Kerr modes with hopping on an open chain of five sites

The a are boson annihilation operators, with no limit on the numbers n = a†a. Enclose the lowest eigenvalue E₀ of
  (a) H = −4a₁†a₁ − 4a₂†a₂ − 4a₃†a₃ − 8a₄†a₄ − 8a₅†a₅ + a₁†²a₁² + 2a₂†²a₂² + a₃†²a₃² + 3a₄†²a₄² + 2a₅†²a₅² − (6a₁ + 3a₂ + 3a₃ + 6a₄ + 6a₅ + a₂†a₁ + a₃†a₂ + 6a₄†a₃ + 6a₅†a₄ + h.c.)
  (b) H = −8a₁†a₁ + 2a₂†a₂ + 6a₃†a₃ + 2a₄†a₄ − 8a₅†a₅ + a₁†²a₁² + 3a₂†²a₂² + a₃†²a₃² + 3a₄†²a₄² + a₅†²a₅² − (12a₁ + 2a₂ + 12a₃ + 2a₄ + 12a₅ + 2a₂†a₁ + 2a₃†a₂ + 2a₄†a₃ + 2a₅†a₄ + h.c.)
  (c) H = −8a₁†a₁ − 8a₃†a₃ − 8a₅†a₅ + 3a₁†²a₁² + a₂†²a₂² + a₃†²a₃² + a₄†²a₄² + 3a₅†²a₅² − (6a₁ + 6a₂ + 6a₃ + 6a₄ + 6a₅ + 3a₂†a₁ + 2a₃†a₂ + 2a₄†a₃ + 3a₅†a₄ + h.c.)
  (d) H = −8a₁†a₁ − 8a₂†a₂ − 8a₃†a₃ − 8a₄†a₄ + a₁†²a₁² + a₂†²a₂² + a₃†²a₃² + 3a₄†²a₄² + a₅†²a₅² − (8a₁ + 8a₂ + 6a₃ + 4a₄ + 8a₅ + 6a₂†a₁ + 3a₃†a₂ + 3a₄†a₃ + 3a₅†a₄ + h.c.)

Bounds are rounded outwards (lower ones down, upper ones up). Percentages come from the rounded numbers as printed.

(a) With |A|² = A†A, put each term that changes the n's into a square:
  |a₁ − a₂|² = a₁†a₁ + a₂†a₂ − (a₂†a₁ + h.c.)
  (1/6)|3a₂ − 2a₃|² = (3/2)a₂†a₂ + (2/3)a₃†a₃ − (a₃†a₂ + h.c.)
  6|a₃ − a₄|² = 6a₃†a₃ + 6a₄†a₄ − (6a₄†a₃ + h.c.)
  6|a₄ − a₅|² = 6a₄†a₄ + 6a₅†a₅ − (6a₅†a₄ + h.c.)
  3|−2 + a₁|² = 12 + 3a₁†a₁ − (6a₁ + h.c.)
  (3/2)|−2 + a₂|² = 6 + (3/2)a₂†a₂ − (3a₂ + h.c.)
  (3/10)|−5 + 2a₃|² = 15/2 + (6/5)a₃†a₃ − (3a₃ + h.c.)
  3|−2 + a₄|² = 12 + 3a₄†a₄ − (6a₄ + h.c.)
  3|−2 + a₅|² = 12 + 3a₅†a₅ − (6a₅ + h.c.)
Since a†²a² = n(n − 1), what is left is −99/2 and a function of each whole number n:
  n₁(n₁ − 1) − 8n₁ ≥ −20, at n₁ = 4
  2n₂(n₂ − 1) − 8n₂ ≥ −12, at n₂ = 2
  n₃(n₃ − 1) − (178/15)n₃ ≥ −206/5, at n₃ = 6
  3n₄(n₄ − 1) − 23n₄ ≥ −56, at n₄ = 4
  2n₅(n₅ − 1) − 17n₅ ≥ −45, at n₅ = 5
The squares are nonnegative, so adding all this gives E₀ ≥ −2237/10 = −223.7.

For an upper bound, take coherent states with α = (2, 1.5, 2.5, 2, 2), which replace each a and a† by its α. Then ⟨H⟩ = −4·4 − 4·2.25 − 4·6.25 − 8·4 − 8·4 + 16 + 2·5.0625 + 39.0625 + 3·16 + 2·16 − 12·2 − 6·1.5 − 6·2.5 − 12·2 − 12·2 − 2·3 − 2·3.75 − 12·5 − 12·4 = −186.3125.

Hence −223.7 ≤ E₀ ≤ −186.3125, a gap of 20% of the trial energy's depth below the vacuum (at 0).

(b) Take
  |a₁ − 2a₂|² = a₁†a₁ + 4a₂†a₂ − (2a₂†a₁ + h.c.)
  (1/3)|3a₂ − 2a₃|² = 3a₂†a₂ + (4/3)a₃†a₃ − (2a₃†a₂ + h.c.)
  (1/6)|3a₃ − 4a₄|² = (3/2)a₃†a₃ + (8/3)a₄†a₄ − (2a₄†a₃ + h.c.)
  |2a₄ − a₅|² = 4a₄†a₄ + a₅†a₅ − (2a₅†a₄ + h.c.)
  (6/5)|−5 + 2a₁|² = 30 + (24/5)a₁†a₁ − (12a₁ + h.c.)
  (1/3)|−3 + 2a₂|² = 3 + (4/3)a₂†a₂ − (2a₂ + h.c.)
  (4/5)|−5 + 3a₃|² = 20 + (36/5)a₃†a₃ − (12a₃ + h.c.)
  (1/3)|−3 + 2a₄|² = 3 + (4/3)a₄†a₄ − (2a₄ + h.c.)
  (6/5)|−5 + 2a₅|² = 30 + (24/5)a₅†a₅ − (12a₅ + h.c.)
What is left is −86 and
  n₁(n₁ − 1) − (69/5)n₁ ≥ −273/5, at n₁ = 7
  3n₂(n₂ − 1) − (19/3)n₂ ≥ −20/3, at n₂ = 2
  n₃(n₃ − 1) − (121/30)n₃ ≥ −61/10, at n₃ = 3
  3n₄(n₄ − 1) − 6n₄ ≥ −6, at n₄ = 1
  n₅(n₅ − 1) − (69/5)n₅ ≥ −273/5, at n₅ = 7
So E₀ ≥ −6419/30 ≥ −213.9667.

For an upper bound, take coherent states with α = (2.5, 1, 1.5, 1, 2.5). Then ⟨H⟩ = −8·6.25 + 2 + 6·2.25 + 2 − 8·6.25 + 39.0625 + 3 + 5.0625 + 3 + 39.0625 − 24·2.5 − 4 − 24·1.5 − 4 − 24·2.5 − 4·2.5 − 4·1.5 − 4·1.5 − 4·2.5 = −189.3125.

Hence −213.9667 ≤ E₀ ≤ −189.3125, a gap of 13% of the trial energy's depth below the vacuum (at 0).

(c) Take
  (1/4)|4a₁ − 3a₂|² = 4a₁†a₁ + (9/4)a₂†a₂ − (3a₂†a₁ + h.c.)
  (1/6)|4a₂ − 3a₃|² = (8/3)a₂†a₂ + (3/2)a₃†a₃ − (2a₃†a₂ + h.c.)
  (1/6)|3a₃ − 4a₄|² = (3/2)a₃†a₃ + (8/3)a₄†a₄ − (2a₄†a₃ + h.c.)
  (1/4)|3a₄ − 4a₅|² = (9/4)a₄†a₄ + 4a₅†a₅ − (3a₅†a₄ + h.c.)
  3|−2 + a₁|² = 12 + 3a₁†a₁ − (6a₁ + h.c.)
  3|−2 + a₂|² = 12 + 3a₂†a₂ − (6a₂ + h.c.)
  2|−3 + a₃|² = 18 + 2a₃†a₃ − (6a₃ + h.c.)
  3|−2 + a₄|² = 12 + 3a₄†a₄ − (6a₄ + h.c.)
  3|−2 + a₅|² = 12 + 3a₅†a₅ − (6a₅ + h.c.)
What is left is −66 and
  3n₁(n₁ − 1) − 15n₁ ≥ −27, at n₁ = 3
  n₂(n₂ − 1) − (95/12)n₂ ≥ −59/3, at n₂ = 4
  n₃(n₃ − 1) − 13n₃ ≥ −49, at n₃ = 7
  n₄(n₄ − 1) − (95/12)n₄ ≥ −59/3, at n₄ = 4
  3n₅(n₅ − 1) − 15n₅ ≥ −27, at n₅ = 3
So E₀ ≥ −625/3 ≥ −208.3334.

For an upper bound, take coherent states with α = (1.5, 2, 2.5, 2, 1.5). Then ⟨H⟩ = −8·2.25 − 8·6.25 − 8·2.25 + 3·5.0625 + 16 + 39.0625 + 16 + 3·5.0625 − 12·1.5 − 12·2 − 12·2.5 − 12·2 − 12·1.5 − 6·3 − 4·5 − 4·5 − 6·3 = −174.5625.

Hence −208.3334 ≤ E₀ ≤ −174.5625, a gap of 19% of the trial energy's depth below the vacuum (at 0).

(d) Take
  6|a₁ − a₂|² = 6a₁†a₁ + 6a₂†a₂ − (6a₂†a₁ + h.c.)
  3|a₂ − a₃|² = 3a₂†a₂ + 3a₃†a₃ − (3a₃†a₂ + h.c.)
  (1/2)|2a₃ − 3a₄|² = 2a₃†a₃ + (9/2)a₄†a₄ − (3a₄†a₃ + h.c.)
  3|a₄ − a₅|² = 3a₄†a₄ + 3a₅†a₅ − (3a₅†a₄ + h.c.)
  (8/3)|−3 + a₁|² = 24 + (8/3)a₁†a₁ − (8a₁ + h.c.)
  (8/3)|−3 + a₂|² = 24 + (8/3)a₂†a₂ − (8a₂ + h.c.)
  2|−3 + a₃|² = 18 + 2a₃†a₃ − (6a₃ + h.c.)
  2|−2 + a₄|² = 8 + 2a₄†a₄ − (4a₄ + h.c.)
  4|−2 + a₅|² = 16 + 4a₅†a₅ − (8a₅ + h.c.)
What is left is −90 and
  n₁(n₁ − 1) − (50/3)n₁ ≥ −78, at n₁ = 9
  n₂(n₂ − 1) − (59/3)n₂ ≥ −320/3, at n₂ = 10
  n₃(n₃ − 1) − 15n₃ ≥ −64, at n₃ = 8
  3n₄(n₄ − 1) − (35/2)n₄ ≥ −69/2, at n₄ = 3
  n₅(n₅ − 1) − 7n₅ ≥ −16, at n₅ = 4
So E₀ ≥ −2335/6 ≥ −389.1667.

For an upper bound, take coherent states with α = (3, 3, 2.8, 1.8, 1.8). Then ⟨H⟩ = −8·9 − 8·9 − 8·7.84 − 8·3.24 + 81 + 81 + 61.4656 + 3·10.4976 + 10.4976 − 16·3 − 16·3 − 12·2.8 − 8·1.8 − 16·1.8 − 12·9 − 6·8.4 − 6·5.04 − 6·3.24 = −348.064.

Hence −389.1667 ≤ E₀ ≤ −348.064, a gap of 12% of the trial energy's depth below the vacuum (at 0).